Choosing N-representability conditions beyond P, Q and G: 8 electrons in 7 orbitals of the molecule NC(O)=CO with its C2–C4 bond stretched to 1.90 Å

The molecule C₂H₅NO₂ (SMILES NC(O)=CO, with its heavy atoms numbered from the left), with its C2–C4 bond stretched from 1.33 to 1.90 Å. Bond lengths in Å: C4–H9 1.08. We keep 8 electrons in 7 localized RHF/6-31G orbitals, and freeze the other 32. Filled in the mean field: 1 = σ(C4–H9), 2 = σ(C2–C4), 3 = sp(N), 4 = π(C2–C4). Empty: 5 = π*(C2–C4), 6 = σ*(C2–C4), 7 = σ*(C4–H9).

H = Σ h_pq E_pq + ½ Σ (pq|rs)(E_pq E_rs − δ_qr E_ps), where E_pq = a_p†a_q + b_p†b_q, and a and b annihilate up and down electrons. Our bounds are for this finite model, defined by these rounded integrals, with h_pq = h_qp, (pq|rs) = (qp|rs) = (rs|pq) and all others zero. Repulsion integrals under 15 were replaced by their mean field. All energies are in millihartree.
h11 = −3196, h22 = −3224, h33 = −2481, h44 = −2702, h55 = −2501, h66 = −2747, h77 = −2200, h12 = −129, h13 = 2, h16 = 43, h17 = −287, h23 = 23, h26 = 95, h27 = −26, h34 = 21, h35 = 85, h36 = 8, h45 = 89, h56 = −2, h67 = 96
(11|11) = 700, (11|22) = 347, (11|33) = 168, (11|44) = 378, (11|55) = 327, (11|66) = 397, (11|77) = 646, (22|22) = 589, (22|33) = 248, (22|44) = 428, (22|55) = 428, (22|66) = 555, (22|77) = 341, (33|33) = 677, (33|44) = 227, (33|55) = 288, (33|66) = 242, (33|77) = 163, (44|44) = 409, (44|55) = 394, (44|66) = 437, (44|77) = 362, (55|55) = 427, (55|66) = 436, (55|77) = 316, (66|66) = 578, (66|77) = 391, (77|77) = 649
(14|14) = 31, (15|15) = 22, (16|16) = 23, (17|17) = 155, (24|24) = 48, (25|25) = 27, (26|26) = 155, (27|27) = 16, (35|35) = 33, (45|45) = 136, (46|46) = 25, (47|47) = 16, (56|56) = 32, (67|67) = 21
(11|16) = 20, (11|17) = 21, (11|26) = −99, (11|27) = 35, (11|34) = 24, (11|35) = −32, (11|45) = −128, (22|12) = 25, (22|16) = −32, (22|17) = 69, (22|26) = 34, (22|27) = −23, (22|35) = −38, (22|36) = −17, (22|45) = 23, (33|26) = 45, (33|35) = 98, (33|36) = 26, (33|45) = 62, (44|12) = 15, (44|17) = 74, (44|26) = −19, (44|35) = −36, (44|45) = −30, (55|17) = 64, (55|26) = 33, (55|35) = −29, (55|45) = 33, (66|12) = 22, (66|16) = −24, (66|17) = 94, (66|26) = −16, (66|27) = −21, (66|35) = −40, (66|36) = −18, (66|45) = −17, (77|16) = 19, (77|26) = −98, (77|27) = 33, (77|34) = 22, (77|35) = −30, (77|45) = −119
(12|16) = −16, (12|17) = 22, (14|15) = −26, (14|24) = 16, (14|47) = 19, (14|57) = −18, (15|47) = −16, (15|57) = 16, (16|67) = 15, (17|26) = −37, (17|27) = −17, (17|45) = −40, (24|56) = 35, (25|46) = 23, (26|34) = −23, (26|45) = 113, (26|67) = −19, (34|45) = −29, (45|67) = −15

How cheaply can we bound the energy E of the lowest singlet to within 0.7? The variational 2-RDM (two-electron reduced density matrix) lower bound, or bootstrap, is a semidefinite program. Its unknowns are the one- and two-body moments (expectation values), and it minimizes ⟨H⟩ under conditions that the true state meets. The moments that it finds, the minimizer, need not be those of any state. They can be taken real, and averaged over spin rotations. We start with the sum rules ⟨N⟩ = 8, ⟨E_pq N⟩ = 8⟨E_pq⟩ and ⟨S²⟩ = 0, and with ⟨O†O⟩ ≥ 0 for every O that removes two electrons (the P condition), adds two (Q) or moves one (G). At each step we try further conditions, going on to larger ones, up to a limit, if none gains much. We shortlist them by their results, and from that list keep the cheapest that meets the target, or else the cheapest that gains at least half as much as the best.

For orbital 1, say, α1 = a1†a1, β1 = b1†b1, α1′ = 1 − α1, n1 = E11, m1 = 2 − n1, S1 is its spin, and s1 and d1 project on single and double occupation. A configuration lists the number of electrons in each orbital. The upper bound comes from a trial state, here the lowest singlet eigenvector, at −13911.45. Its main configurations, with their weights rounded down, are 2222000 87.3%, 2220200 5.8%, 2121110 2.5%, 2022020 1.1%, 2221100 0.95%, 0222002 0.61%. Numbers are computed in floating point unless they are called proved. Proved bounds are rounded outwards. Unproved energies and gains can be off by 1 in their last digit, as we round them so that they add up. Working uses the printed numbers, an expectation value given without working uses the unrounded moments, and a 0 may be a small number rounded.

Step 1. P, Q and G give −13919.53, which leaves a gap of 8.08. We show a few of the moments, rounded, in units of 10⁻⁴. We mostly pick ones that differ a lot from the trial state's, or that a test below depends on.
moment | meaning | trial state | minimizer
d7 | σ*(C4–H9) doubly occupied | 75 | 98
m4 | holes in π(C2–C4) | 1664 | 1794
n5 | electrons in π*(C2–C4) | 1691 | 1824
m1n6 | holes in σ(C4–H9) times electrons in σ*(C2–C4) | 27 | 127
S6·S7 | spin correlation of σ*(C2–C4) and σ*(C4–H9) | −1 | 23
E62² | a pair from σ(C2–C4) to σ*(C2–C4) | −2326 | −2533
E62E54 | electrons from σ(C2–C4) to σ*(C2–C4) and from π(C2–C4) to π*(C2–C4) | −2533 | −2862
Against the trial state, the minimizer changes the terms of H that move no electrons by +10.8. Among the others, it saves most on moving two electrons from σ(C2–C4) and π(C2–C4) to π*(C2–C4) and σ*(C2–C4) (−7.4), then a pair from σ(C2–C4) to σ*(C2–C4) (−3.2), then a pair from π(C2–C4) to π*(C2–C4) (−2.3).
With K = n5 + n6 + n7 electrons excited, ⟨K(K − 1)⟩/⟨K⟩ would be 1 for double excitations alone. It is 1.08 in the trial state and 1.27 in the minimizer, whose excitations come in larger bunches.

Erdahl's T1 condition is ⟨O†O + OO†⟩ ≥ 0 for any sum O of products of three annihilators. The three-body terms cancel. T2 is like T1, but for products of a creator followed by two annihilators. The negative eigenvalues of the whole T1 matrix, over spin orbitals, add up to −1468 in those units, with most weight on products of the orbitals 245 (10%), 246 (9%), 456 (8%) and 167 (8%). Those of T2 add up to −7641, led by 5†45 (3%), 5†26 (3%), 4†45 (3%) and 4†26 (3%).

To find the numbered tests, we scan thousands of simple inequalities at the minimizer, and pick a few that it breaks, favouring short ones with a large estimated gain.

(1) The spin of σ*(C2–C4) can couple to σ*(C4–H9) only while that holds one electron, and S6·S7 is −¾ in a singlet and ¼ in a triplet. So S6·S7 ≤ ¼ s7.
⟨¼ s7 − S6·S7⟩ = ¼(20) − 23 = −18, which is impossible. The trial state gives 9.2.

(2) W = S5·S7 − S6·S7 vanishes unless σ*(C4–H9) has an unpaired electron. If only orbital 5 has one too, W ≥ −¾, and if only 6 has, W ≥ −¼. If both have, W is 0 in the quartet and ±½√3 in the doublets. So, rounding down, W ≥ −⅞ s7.
⟨⅞ s7 + S5·S7 − S6·S7⟩ = ⅞(20) + (−31) − 23 = −36.5, which is impossible. The trial state gives 13.7. Mixing in 36.5/50.2 ≈ 73% of the trial state would repair it, so alone it can close at most that much of the gap.

T2′ extends T2 by letting each of its two squares add its own single annihilators, on any of the same orbitals, to O. Braces limit O to some orbitals. Three sets in braces give the orbitals for each of O's three factors. Doublet or quartet limits O to that spin. We can ask that a few orbitals have a positive reduced density matrix, with only the electron numbers and spins that the other orbitals can complete. Its higher moments are new unknowns, shared with any other condition on those orbitals.
A condition's cost is its number of Lagrange multipliers: one for an equation or inequality, and r(r + 1)/2 for each spin block with r rows, which makes 3724 for P, Q and G. Its least eigenvalue is that of its matrix at the current minimizer, in the moments' units, with a row for each distinct product of operators. Its gain is the rise in the bound when we add it and solve again. A density matrix has a row for each allowed state. Higher moments are chosen to make the least eigenvalue as large as possible, even where kept conditions share them.
To search for good orbitals for a type of condition, we estimate the gains of many choices, solve with up to three of the most promising, and list the best. Other candidates may just take the orbitals of a numbered test. In all we solve with 17 conditions, and list 9.
condition | cost | least eigenvalue | gain
(2) alone | 1 | – | 0.12
density matrix of {6,7} | 15 | −9.3 | 0.10
(1) for every choice of orbitals | 42 | – | 0.24
T1 on {2,6}{2,4,5}{4,5,6} | 181 | −60 | 1.26
(2) for every choice of orbitals | 210 | – | 0.17
quartet T2 on {2,4,5,6} | 300 | −56 | 1.80
density matrices of {1,2,7}, {2,4,6} and {2,5,6} | 315 | −3.6 | 1.19
T2′ on {4,5,6}†{2,5}{5,6} | 480 | −43 | 1.00
T2 on {1,4,5,6}†{2,5}{5,6} | 484 | −45 | 1.01
We keep T1 on {2,6}{2,4,5}{4,5,6}, and the gap falls to 6.82.

Step 2.
moment | meaning | trial state | minimizer
d7 | σ*(C4–H9) doubly occupied | 75 | 102
m1n5 | holes in σ(C4–H9) times electrons in π*(C2–C4) | 58 | 169
n5n7 | electrons in π*(C2–C4) times electrons in σ*(C4–H9) | 50 | 158
S5·S7 | spin correlation of π*(C2–C4) and σ*(C4–H9) | −15 | −25
E62E54 | electrons from σ(C2–C4) to σ*(C2–C4) and from π(C2–C4) to π*(C2–C4) | −2533 | −2786

The negative eigenvalues of T1 add up to −1135, led by 167 (10%), 157 (9%), 147 (7%) and 127 (7%). Those of T2 add up to −5834, led by 4†17 (3%), 5†45 (3%), 5†17 (3%) and 1†17 (2%).

(3) The spin of σ*(C4–H9) can't pair fully with π(C2–C4) and π*(C2–C4) at once. They have spin j ≤ 1, and its product with a spin ½ is at least −(j + 1)/2. So S7·(S4 + S5) ≥ −s7.
⟨s7 + S4·S7 + S5·S7⟩ = 14 + (−10) + (−25) = −21, which is impossible. The trial state gives 15.6. So alone it can close at most 21/36.6 ≈ 57% of the gap.

(4) X = β5 + β7 − α7 takes integer values, so X(X − 1) ≥ 0.
⟨½X(X − 1)⟩ = ⟨α7 − β5α7 + β5β7 − α7β7⟩ = 109 − 48 + 31 − 102 = −10, which is impossible. The trial state gives 5.6. So alone it can close at most 10/15.6 ≈ 64% of the gap.

Occupation probabilities are only the diagonal of a density matrix: each pattern of up and down electrons on the orbitals gets a nonnegative probability.
We solve with 20 conditions, and list 11.
condition | cost | least eigenvalue | gain
(4) alone | 1 | – | 0.05
(3) alone | 1 | – | 0.09
density matrix of {5,7} | 15 | −2.3 | 0.05
occupation probabilities of {1,4,7} | 36 | −0.31 | 0.06
density matrix of {4,5,7} | 105 | −0.82 | 0.13
T2 on {1,7}†{1,7}{4,5} | 172 | −40 | 1.00
T2′ on {5,7}†{7}{1,4,7} | 181 | −16 | 0.27
quartet T2 on {2,4,5,6} | 300 | −16 | 0.58
density matrices of {1,2,7}, {1,4,7} and {2,4,6} | 315 | −2.1 | 0.84
quartet T2 on {1,2,4,6,7}†{1,5,7}{4,5,7} | 465 | −27 | 1.26
T1 on {1,2}{1,5,6,7}{2,5,6,7} | 573 | −36 | 1.38
We keep T2 on {1,7}†{1,7}{4,5}, and the gap falls to 5.82.

Step 3.
moment | meaning | trial state | minimizer
m1n6 | holes in σ(C4–H9) times electrons in σ*(C2–C4) | 27 | 153
m1n7 | holes in σ(C4–H9) times electrons in σ*(C4–H9) | 316 | 376
n6n7 | electrons in σ*(C2–C4) times electrons in σ*(C4–H9) | 21 | 125
E21² | a pair from σ(C4–H9) to σ(C2–C4) | 41 | 103
E62E54 | electrons from σ(C2–C4) to σ*(C2–C4) and from π(C2–C4) to π*(C2–C4) | −2533 | −2810
⟨K(K − 1)⟩/⟨K⟩ is 1.25, against 1.08 in the trial state.

The negative eigenvalues of T1 add up to −1171, led by 167 (9%), 245 (8%), 157 (7%) and 246 (6%). Those of T2 add up to −5815, led by 4†17 (4%), 5†45 (3%), 5†17 (3%) and 5†26 (3%).

(5) This tests the amplitude for moving a pair from σ(C4–H9) to σ(C2–C4) with the T1 operators u = a1b1a7, v = a2b2a7, w = a1b1a6 and x = a4b4a7, writing (u,v) for ⟨u†v + vu†⟩.
(u,u) = ⟨α1β1α7 + α1′β1′α7′⟩ = ⟨α7 + α1′β1′ − α1′α7 − β1′α7⟩ = 105 + 91 − 95 − 93 = 8
(v,v) = ⟨α2β2α7 + α2′β2′α7′⟩ = ⟨α7 + α2′β2′ − α2′α7 − β2′α7⟩ = 105 + 164 − 31 − 34 = 204
(w,w) = ⟨α1β1α6 + α1′β1′α6′⟩ = ⟨α6 + α1′β1′ − α1′α6 − β1′α6⟩ = 349 + 91 − 38 − 39 = 363
(x,x) = ⟨α4β4α7 + α4′β4′α7′⟩ = ⟨α7 + α4′β4′ − α4′α7 − β4′α7⟩ = 105 + 644 − 37 − 37 = 675
(u,v) = ⟨a2†b2†b1a1⟩ = 51
(u,w) = ⟨a7†a6 − a7†a6α1′ − a7†a6β1′⟩ = −37 − (−5) − (−3) = −29
(u,x) = ⟨a4†b4†b1a1⟩ = 98
(v,w) = 0
(v,x) = ⟨a4†b4†b2a2⟩ = 102
(w,x) = 0
For O = 13u − 2v + w − x, (O,O) = 169(8) + 4(204) + 363 + 675 − 52(51) + 26(−29) − 26(98) − 4(0) + 4(102) − 2(0) = −2340, which is impossible. The trial state gives 734. So alone it can close at most 2340/3074 ≈ 76% of the gap.

We solve with 30 conditions, and list 12. From a long list like this one we also drop some at random, but never the best of all.
condition | cost | least eigenvalue | gain
(5) alone | 1 | – | 0.38
occupation probabilities of {1,2,7} | 36 | 0.38 | 0.00
quartet T2 on {1,4,7} | 45 | −13 | 0.17
T2′ on {1,4}†{1}{5,7} | 146 | −5.0 | 0.02
T1 on {6,7}{1,2,4}{1,2,4} | 192 | −21 | 0.59
quartet T2 on {2,3,4,5}†{2,5,6}{4,5,6} | 300 | −13 | 0.31
density matrices of {1,2,7}, {1,4,7} and {1,6,7} | 315 | −2.0 | 0.78
T1 on {1,2}{1,5,6,7}{2,5,6,7} | 573 | −28 | 1.09
T1 on {1,2,5,6,7} | 875 | −28 | 1.41
quartet T2 on {1,2,4,5,7} | 1275 | −29 | 0.97
T1 on {1,2,4}{5,6,7}{1,4,6,7} | 1347 | −31 | 1.39
T2′ on {1,2,6,7}†{1,6}{1,2,7} | 1588 | −27 | 0.57
We keep the density matrices of {1,2,7}, {1,4,7} and {1,6,7}, and the gap falls to 5.04.

Step 4. The unit is now 10⁻⁵.
moment | meaning | trial state | minimizer
m1n5 | holes in σ(C4–H9) times electrons in π*(C2–C4) | 583 | 1519
m1n7 | holes in σ(C4–H9) times electrons in σ*(C4–H9) | 3163 | 3588
n5n7 | electrons in π*(C2–C4) times electrons in σ*(C4–H9) | 505 | 1364
E62² | a pair from σ(C2–C4) to σ*(C2–C4) | −23264 | −24379
E62E54 | electrons from σ(C2–C4) to σ*(C2–C4) and from π(C2–C4) to π*(C2–C4) | −25335 | −27903
Against the trial state, the minimizer changes the terms of H that move no electrons by +9.6. Among the others, it saves most on moving two electrons from σ(C2–C4) and π(C2–C4) to π*(C2–C4) and σ*(C2–C4) (−5.8), then a pair from σ(C2–C4) to σ*(C2–C4) (−1.7).

The negative eigenvalues of T1 add up to −8573, led by 127 (8%), 246 (7%), 157 (7%) and 245 (7%). Those of T2 add up to −43044, led by 5†45 (4%), 5†26 (3%), 4†26 (3%) and 4†17 (3%).

(6) This tests the amplitude for moving two electrons from σ(C2–C4) and σ*(C2–C4) to σ(C4–H9) and σ*(C4–H9) with the T1 operators u = a1a5a7, v = a1a4a7 and w = a2a5a6.
(u,u) = ⟨α1α5α7 + α1′α5′α7′⟩ = ⟨α1′ − α1′α5 − α1′α7 + α5α7⟩ = 1046 − 377 − 915 + 268 = 22
(v,v) = ⟨α1α4α7 + α1′α4′α7′⟩ = ⟨α7 + α1′α4′ − α1′α7 − α4′α7⟩ = 1043 + 242 − 915 − 322 = 48
(w,w) = ⟨α2α5α6 + α2′α5′α6′⟩ = ⟨α2′ − α2′α5 − α2′α6 + α5α6⟩ = 3273 − 781 − 2930 + 506 = 68
(u,v) = ⟨−a5†a4α1′ + a5†a4α7⟩ = −56 + 110 = 54
(u,w) = ⟨a1†a7†a6a2⟩ = −80
(v,w) = 0
For O = 2u − v + w, (O,O) = 4(22) + 48 + 68 − 4(54) + 4(−80) − 2(0) = −332, which is impossible. The trial state gives 91.

We solve with 25 conditions, and list 12.
condition | cost | least eigenvalue | gain
occupation probabilities of {2,4,5} | 36 | 17 | 0.00
T1 on {1,2}{4,5}{6,7} | 172 | −70 | 0.15
quartet T2 on {2,4,5,6} | 300 | −127 | 0.34
density matrices of {2,4,5}, {2,4,6} and {2,5,6} | 315 | −11 | 0.17
T1 on {1,2,5,6,7} | 875 | −189 | 0.68
density matrix of {1,2,6,7} | 902 | −6.0 | 1.00
quartet T2 on {2,3,4,5,7}†{1,5,6,7}{2,5,6,7} | 1275 | −176 | 0.73
T2 on {1,2,4,5}†{5,6}{2,4,5,6} | 1386 | −180 | 0.43
T2′ on {2,4,5,6}†{5,6}{2,4,5} | 1588 | −221 | 0.51
T1 on {1,2,4,5,6,7} | 2695 | −322 | 1.87
quartet T2 on {2,4,5,7}†{2,3,4,5,6}{1,3,4,5,6,7} | 3240 | −203 | 1.04
T2′ on {2,3,4,5,6}†{2,4,6}{4,5,6} | 3705 | −305 | 0.81
We keep the density matrix of {1,2,6,7}, and the gap falls to 4.04.

Step 5. The unit is now 10⁻⁴.
moment | meaning | trial state | minimizer
m1n5 | holes in σ(C4–H9) times electrons in π*(C2–C4) | 58 | 158
m4n5 | holes in π(C2–C4) times electrons in π*(C2–C4) | 2898 | 3010
n5n7 | electrons in π*(C2–C4) times electrons in σ*(C4–H9) | 50 | 136
E14E75 | electrons from π(C2–C4) to σ(C4–H9) and from π*(C2–C4) to σ*(C4–H9) | 16 | 53
E62E54 | electrons from σ(C2–C4) to σ*(C2–C4) and from π(C2–C4) to π*(C2–C4) | −2533 | −2744

The negative eigenvalues of T1 add up to −685, led by 245 (8%), 157 (7%), 456 (6%) and 445 (6%). Those of T2 add up to −3523, led by 5†45 (5%), 4†45 (3%), 5†26 (3%) and 4†17 (3%).

(7) This tests the amplitude for moving two electrons from π(C2–C4) and π*(C2–C4) to σ(C2–C4) and σ*(C2–C4) with the T1 operators u = a4b4a5, v = b1a4a7, w = a2b4a6 and x = a3b3a5.
(u,u) = ⟨α4β4α5 + α4′β4′α5′⟩ = ⟨α5 + α4′β4′ − α4′α5 − β4′α5⟩ = 876 + 653 − 816 − 689 = 24
(v,v) = ⟨β1α4α7 + β1′α4′α7′⟩ = ⟨α7 + β1′α4′ − β1′α7 − α4′α7⟩ = 100 + 36 − 83 − 30 = 23
(w,w) = ⟨α2β4α6 + α2′β4′α6′⟩ = ⟨α6 + α2′β4′ − α2′α6 − β4′α6⟩ = 338 + 149 − 290 − 134 = 63
(x,x) = ⟨α3β3α5 + α3′β3′α5′⟩ = ⟨α5 + α3′β3′ − α3′α5 − β3′α5⟩ = 876 + 11 − 30 − 28 = 829
(u,v) = ⟨−a7†b1†b4a5⟩ = −21
(u,w) = ⟨a2†a6†a5a4⟩ = −35
(u,x) = ⟨a4†b4†b3a3⟩ = 82
(v,w) = 0
(v,x) = 0
(w,x) = 0
For O = 10u + 6v + 5w − x, (O,O) = 100(24) + 36(23) + 25(63) + 829 + 120(−21) + 100(−35) − 20(82) + 60(0) − 12(0) − 10(0) = −2028, which is impossible. The trial state gives 1295. So alone it can close at most 2028/3323 ≈ 61% of the gap.

The Brillouin conditions are ⟨[H, E_pq]⟩ = 0, which holds in any eigenstate.
We solve with 8 conditions, and list 5.
condition | cost | least eigenvalue | gain
(7) alone | 1 | – | 0.10
Brillouin conditions | 21 | – | 0.03
T1 on {1,2,4,5,6,7} | 2695 | −30 | 1.33
quartet T2 on {2,3,4,5,7}†{1,4,5,6,7}{2,4,5,6,7} | 2850 | −17 | 1.21
T2′ on {2,4,5,6} | 2928 | −31 | 0.80
We keep T1 on {1,2,4,5,6,7}, and the gap falls to 2.71.

Step 6.
moment | meaning | trial state | minimizer
m3 | holes in sp(N) | 42 | 60
n6 | electrons in σ*(C2–C4) | 614 | 667
S2·S6 | spin correlation of σ(C2–C4) and σ*(C2–C4) | −132 | −153
E62² | a pair from σ(C2–C4) to σ*(C2–C4) | −2326 | −2392
E62E54 | electrons from σ(C2–C4) to σ*(C2–C4) and from π(C2–C4) to π*(C2–C4) | −2533 | −2751

The negative eigenvalues of T1 add up to −177, led by 245 (14%), 456 (10%), 445 (7%) and 455 (6%). Those of T2 add up to −1374, led by 5†45 (7%), 4†45 (5%), 2†26 (3%) and 5†46 (3%).

We solve with 21 conditions, and list 12.
condition | cost | least eigenvalue | gain
occupation probabilities of {2,4,5} | 36 | 1.7 | 0.00
quartet T2 on {2,4,5,6} | 300 | −3.9 | 0.02
T2 on {2,3,4,5}†{5,6}{2,4,6} | 1200 | −10 | 0.09
quartet T2 on {2,3,4,5,7}†{1,4,5,6,7}{2,4,5,6,7} | 2850 | −11 | 0.31
T2′ on {2,4,5,6} | 2928 | −24 | 0.25
quartet T2 on {2,3,4,5,6,7}†{2,3,4,6}{3,4,5,6,7} | 3570 | −13 | 0.40
quartet T2 on {1,2,5,6,7}†{1,3,4,5,6,7}{2,3,4,5,6,7} | 5565 | −10 | 0.37
all of T1 | 6958 | −15 | 0.58
T2′ on {2,3,4,5,6}†{2,4,5,6}{2,3,4,5,6} | 9790 | −45 | 0.60
T2′ on {2,4,5,6,7} | 10455 | −31 | 0.57
T2 on {1,2,3,4,5,6}†{2,4,5,6}{1,2,3,4,5,6} | 22098 | −36 | 0.73
all of T2 | 69874 | −44 | 2.19
We keep all of T2, and the gap falls to 0.52.

These six additions cost 74139, and meet the target. Leaving out each addition in turn would lose 0.00, 0.00, 0.00, 0.01, 0.00 and 2.19. So T1 on {1,2,4,5,6,7}, the costliest that the target can spare, could now be dropped, which would save 2695 and leave a gap of 0.52. For comparison, P, Q and G would leave 2.55 with all of T1 at a cost of 6958, or 0.53 with all of T2′ at a cost of 74781.

For the conditions that we kept, the Lagrange multipliers write H as a constant plus terms with nonnegative expectation values (a sum-of-squares certificate, too long to print). Rounding them and the trial state, checking in exact arithmetic and rounding the result outwards proves −13911.97 ≤ E ≤ −13911.44.
Evaluating the certificate in the trial state shows where the remaining gap is, rounded so as to add up: 0.01 in Q, 0.02 in G, 0.01 in the density matrix of {1,2,6,7} and 0.48 in all of T2. The other conditions have under 0.01 each.